Lehmann's bounds on three ¹Σ⁺ levels of LiHeH⁴⁺ (line with spacings R and 2R, R = 1.25 bohr)

Two electrons move in the continuum around fixed nuclei: Li, H and He lie on a line in that order, with spacings R and 2R, where R = 1.25. In atomic units Ĥ = h₁ + h₂ + 1/r₁₂, with h = −∇²/2 − 3/r_Li − 1/r_H − 2/r_He. Energies omit the nuclear repulsion, 3/1.25 + 2/2.5 + 6/3.75 = 4.8. The point group is C∞v, of whose rotations about the z axis only multiples of 45° are used to sort the states. In the sector ¹Σ⁺ (totally symmetric), the levels are E₀ ≤ E₁ ≤ …, with each multiplet counted once. Enclose the lowest few together.

Energy bounds are rounded outwards (lower ones and ρ down, upper ones up), and certified gaps are rounded up. Heights above E₀ and their percentages come from the printed bounds.

The states of h below −1.17 are counted by the eigenvalues above 1 of its Birman–Schwinger kernel. Expanding that in 1518 Sturmians, with a bound on the rest, shows that eigenvalue number 18 is at most 0.971, so there are only 17: 7×σ + 4×π + δ. Gaussian orbitals |i⟩ approximate those, and 5×σ + 2×π more allow for correlation. Bounds on their residuals prove h ≥ Σ eᵢ|i⟩⟨i| − 1.17(1 − P), where P projects on all 26. These are the main ones used below, with their radius about the centre of charge, their mean inverse distance from each kind of centre (which shows where they sit) and their e:

orbital | √⟨r²⟩ | ⟨1/r_Li⟩ | ⟨1/r_H⟩ | ⟨1/r_He⟩ | e
1σ | 1.52 | 2.98 | 0.84 | 0.27 | −5.854
2σ | 2.19 | 0.35 | 0.56 | 1.71 | −3.251
3σ | 1.47 | 0.82 | 1.31 | 0.68 | −2.975
4σ | 2.6 | 0.80 | 0.50 | 0.25 | −2.018
5σ | 2.1 | 0.58 | 0.63 | 0.65 | −1.688
6σ | 3.0 | 0.43 | 0.52 | 0.35 | −1.502
7σ | 3.8 | 0.29 | 0.35 | 0.53 | −1.308

Without repulsion a configuration has its bare energy, the sum of its e. A state with an electron outside P is only known to lie above −5.854 − 1.17 = −7.024, a ceiling on every bound from these orbitals. Bazley's projection restores part of the repulsion: by Cauchy–Schwarz, 1/r₁₂ is at least the operator that is (Q r₁₂ Q)⁻¹ on a set Q of configurations and 0 elsewhere, so that replacement lowers every level.

Alone in Q, a configuration is lifted by 1/⟨r₁₂⟩, which is less than its true ⟨1/r₁₂⟩, while the others stay at their bare energies. The lowest few are:

sector | configuration | bare | ⟨r₁₂⟩ | bare + 1/⟨r₁₂⟩ | ⟨1/r₁₂⟩
¹Σ⁺ | (1σ)² | −5.854 − 5.854 = −11.708 | 0.7361 | −10.35 | 1.86
¹Σ⁺ | 1σ 2σ | −5.854 − 3.251 = −9.105 | 3.374 | −8.81 | 0.357
¹Σ⁺ | 1σ 3σ | −5.854 − 2.975 = −8.829 | 1.827 | −8.28 | 0.836
¹Σ⁺ | 1σ 4σ | −5.854 − 2.018 = −7.872 | 1.818 | −7.32 | 0.772
¹Σ⁺ | 1σ 5σ | −5.854 − 1.688 = −7.542 | 2.642 | −7.16 | 0.563
¹Σ⁺ | 1σ 6σ | −5.854 − 1.502 = −7.356 | 3.021 | −7.02 | 0.426
¹Σ⁺ | 1σ 7σ | −5.854 − 1.308 = −7.162 | 4.423 | −6.94 | 0.286

That projection supplies a ρ ≤ Eₙ. Take the lowest n Ritz functions ψ of K correlated Gaussians, with upper bounds λ and residuals r = (Ĥ − λ)ψ. If their matrix of (Ĥ − x)(Ĥ − ρ) has k negative eigenvalues, then at least k levels lie between x and ρ, so Eₙ₋ₖ > x. That is Lehmann's bound. Even with half its kinetic energy, h is certified to stay above −12. So with T the electrons' kinetic energy and any s > 0, Ĥ + c ≥ (T + s)/2 for c = 24 + s/2. Dividing the product by Ĥ + c gives a weighted bound, in which (ρ + c)μ takes the place of ‖r‖² when x is near λ, for a certified μ ≥ 2⟨r|(T + s)⁻¹|r⟩. For comparison, "one by one" estimates the gap from applying that to single functions from the top down, each taking as its ρ the better of the result for the level above and Bazley's bound on it.

¹Σ⁺ has 12·13/2 (σ⊗σ) + 6·7/2 (π⊗π) + 1·2/2 (δ⊗δ) = 100 configurations. With Q made from the lowest orbitals:

orbitals | size of Q | E₀ ≥ | E₁ ≥ | E₂ ≥ | E₃ ≥
1 | 1 | −10.350 | −9.105 | −8.829 | −7.872
2 | 3 | −10.348 | −8.829 | −8.808 | −7.872
3 | 6 | −10.326 | −8.808 | −8.155 | −7.872
5 | 7 | −10.322 | −8.808 | −8.153 | −7.872
7 | 16 | −10.290 | −8.807 | −8.121 | −7.356
12 | 25 | −10.286 | −8.806 | −8.120 | −7.293
17 | 39 | −10.283 | −8.806 | −8.117 | −7.291
20 | 66 | −10.237 | −8.805 | −8.105 | −7.250
26 | 100 | −10.149 | −8.804 | −8.063 | −7.244

Take n = 3, ρ = −7.244, s = 5 and c = 26.5. In brackets is each Ritz value's gap to its weighted lower bound, with both rounded outwards:

K | λ₀ | λ₁ | λ₂ | seconds
12 | −9.934 (1.353) | −8.727 (2.066) | −7.929 (2.378) | 0.5
24 | −9.994 (0.178) | −8.781 (0.519) | −7.995 (1.035) | 1.1
48 | −10.003 (0.041) | −8.7975 (0.0993) | −8.018 (0.194) | 2.8
96 | −10.0058 (0.0040) | −8.8006 (0.0106) | −8.021 (0.025) | 7.7
192 | −10.00605 (0.00041) | −8.80095 (0.00077) | −8.0221 (0.0026) | 25
384 | −10.006073 (0.000041) | −8.80097 (0.00012) | −8.02221 (0.00030) | 100

At K = 384, the certified gaps compare with the estimates from the matrix's diagonal alone:

level | ‖r‖²/(ρ − λ) | unweighted gap | μ(ρ + c)/(ρ − λ) | weighted gap | one by one
E₀ | 0.427/2.762073 ≈ 0.15 | 0.16 | 5.77×10⁻⁶·19.256/2.762073 ≈ 4.0×10⁻⁵ | 0.000041 | 8.5×10⁻⁵
E₁ | 0.426/1.55697 ≈ 0.27 | 0.28 | 9.41×10⁻⁶·19.256/1.55697 ≈ 0.00012 | 0.00012 | 0.00022
E₂ | 0.419/0.77821 ≈ 0.54 | 0.54 | 1.17×10⁻⁵·19.256/0.77821 ≈ 0.00029 | 0.00030 | 0.00029

level | leading configurations (uncertified) | best enclosure | height above E₀
E₀ | (1σ)² 96% | [−10.006114, −10.006073] | —
E₁ | 1σ 2σ 93%, 1σ 3σ 6% | [−8.80109, −8.80097] | [1.204983, 1.205144] (±0.0067%)
E₂ | 1σ 3σ 85%, 1σ 2σ 5% | [−8.02251, −8.02221] | [1.983563, 1.983904] (±0.0086%)